Model of an ion on its first red and second blue sidebands: lowest level of a sector

A doublet (σz = ±1, σ₊ = σ₋† = |↑⟩⟨↓|) couples to an untruncated oscillator a. In units of a's quantum,
H = a†a + 0.5σz + 0.6(aσ₊ + a†σ₋) + 0.25(a†²σ₊ + a²σ₋).
Enclose the lowest energy E among the states that H connects to |0,↓⟩ (no quanta).

Bounds are rounded outwards (lower ones down, upper ones up). Gaps, misses and percentage errors come from the printed numbers.

aσ₊ annihilates |0,↓⟩, and a†²σ₊ and a†σ₋ alternately generate |0,↓⟩, |2,↑⟩, |3,↓⟩, |5,↑⟩, |6,↓⟩, …. In this chain d(n) = ⟨n|H|n⟩ and β(n) = ⟨n−1|H|n⟩², counting sites from 0.
|3j,↓⟩: d(2j) = 3j − 0.5, β(2j) = 0.36(3j).
|3j+2,↑⟩: d(2j+1) = (3j+2) + 0.5 = 3j + 2.5, β(2j+1) = 0.0625(3j+2)(3j+1).
Thus d = −0.5, 2.5, 2.5, 5.5, 5.5, 8.5, 8.5, 11.5, … and β = 0, 0.125, 1.08, 1.25, 2.16, 3.5, 3.24, 6.875, ….

For any weight q > 0, a link can lower the energy by at most qψ(n)² + (β/q)ψ(n−1)², by a completed square. So H ≥ diag R, with R(n) = d(n) − q(n) − β(n+1)/q(n+1) and q(0) = 0. The weights q(2j) = 0.4(3j) and q(2j+1) = 3j+2 give
R(2j) = 3j − 0.5 − 0.4(3j) − 0.0625(3j+1) = 1.6125j − 0.5625,
R(2j+1) = 3j + 2.5 − (3j+2) − 0.9 = −0.4.
So R = −0.5625, −0.4, 1.05, −0.4, 2.6625, … and E ≥ R(0) = −0.5625.

Now keep sites 0 to 3 exact. For the tail, q(2j) = 0.625(3j) and q(2j+1) = 0.625(3j+2) give
R(2j) = 3j − 0.5 − 0.625(3j) − 0.1(3j+1) = 0.825j − 0.6,
R(2j+1) = 3j + 2.5 − 0.625(3j+2) − 0.576 = 1.125j + 0.674.
Beyond site 3, R(n) ≥ R(4) = 1.05 ≥ x = −0.5471, so there the pivots of H − x, eliminated inwards by p(n) = d(n) − x − β(n+1)/p(n+1), are at least q(n). From q(4) = 3.75, rounding down:
p(3): 6.0471 − 2.16/3.75 → 5.4711
p(2): 3.0471 − 1.25/5.4711 → 2.8186
p(1): 3.0471 − 1.08/2.8186 → 2.6639
p(0): 0.0471 − 0.125/2.6639 → 0.0001
All are positive, so E ≥ −0.5471. The state ψ = (100, −13, 5, −1) has Σψ² = 10195 and Σdψ² = −5000 + 422.5 + 62.5 + 5.5 = −4509.5, and the links subtract 2(1300√0.125 + 65√1.08 + 5√1.25) ≥ 1065.5, so ⟨H⟩ ≤ (−4509.5 − 1065.5)/10195 ≤ −0.5468.

The coupling lowers the level by S = d(0) − E ≈ 0.0469. Each row is a separate certificate, whose pivots keep more digits than the worked ones.
last site kept | lower (pivots) | upper (chain cut there) | gap/S | time
1 | −0.5506 | −0.5411 | 0.20 | 3 ms
2 | −0.54736 | −0.54643 | 0.020 | 3 ms
3 | −0.546927 | −0.546875 | 0.0011 | 4 ms
4 | −0.5469103 | −0.5469060 | 9.2e-5 | 4 ms
5 | −0.54690838 | −0.54690821 | 3.6e-6 | 3 ms
6 | −0.546908323 | −0.546908310 | 2.8e-7 | 3 ms

The bound −0.5625 misses by 33% of S, of which 42% is ⟨R⟩ − R(0) and 58% the dropped squares. Uncertified, ⟨a†a⟩ ≈ 0.0420 and ⟨σz⟩ ≈ −0.965.

Second-order perturbation theory about site 0 gives −0.5 − 0.125/3 ≈ −0.5417, which is too high by 11% of S. Fourth order adds (0.125/3²)(0.125/3 − 1.08/3) ≈ −0.0044, and the sum, −0.5461, is too high by 1.7% of S.

With the couplings scaled by λ, new round weights, and the miss and S taken from each row's upper bound:
λ | bound from the least R | E | its miss/S
0.25 | −0.50625 | [−0.50263, −0.50262] | 139%
0.5 | −0.5250 | [−0.5108, −0.5107] | 134%
1.5 | −0.6875 | [−0.6285, −0.6284] | 46%
2 | −1.150 | [−0.855, −0.854] | 84%
3 | −7.60 | [−3.48, −3.47] | 139%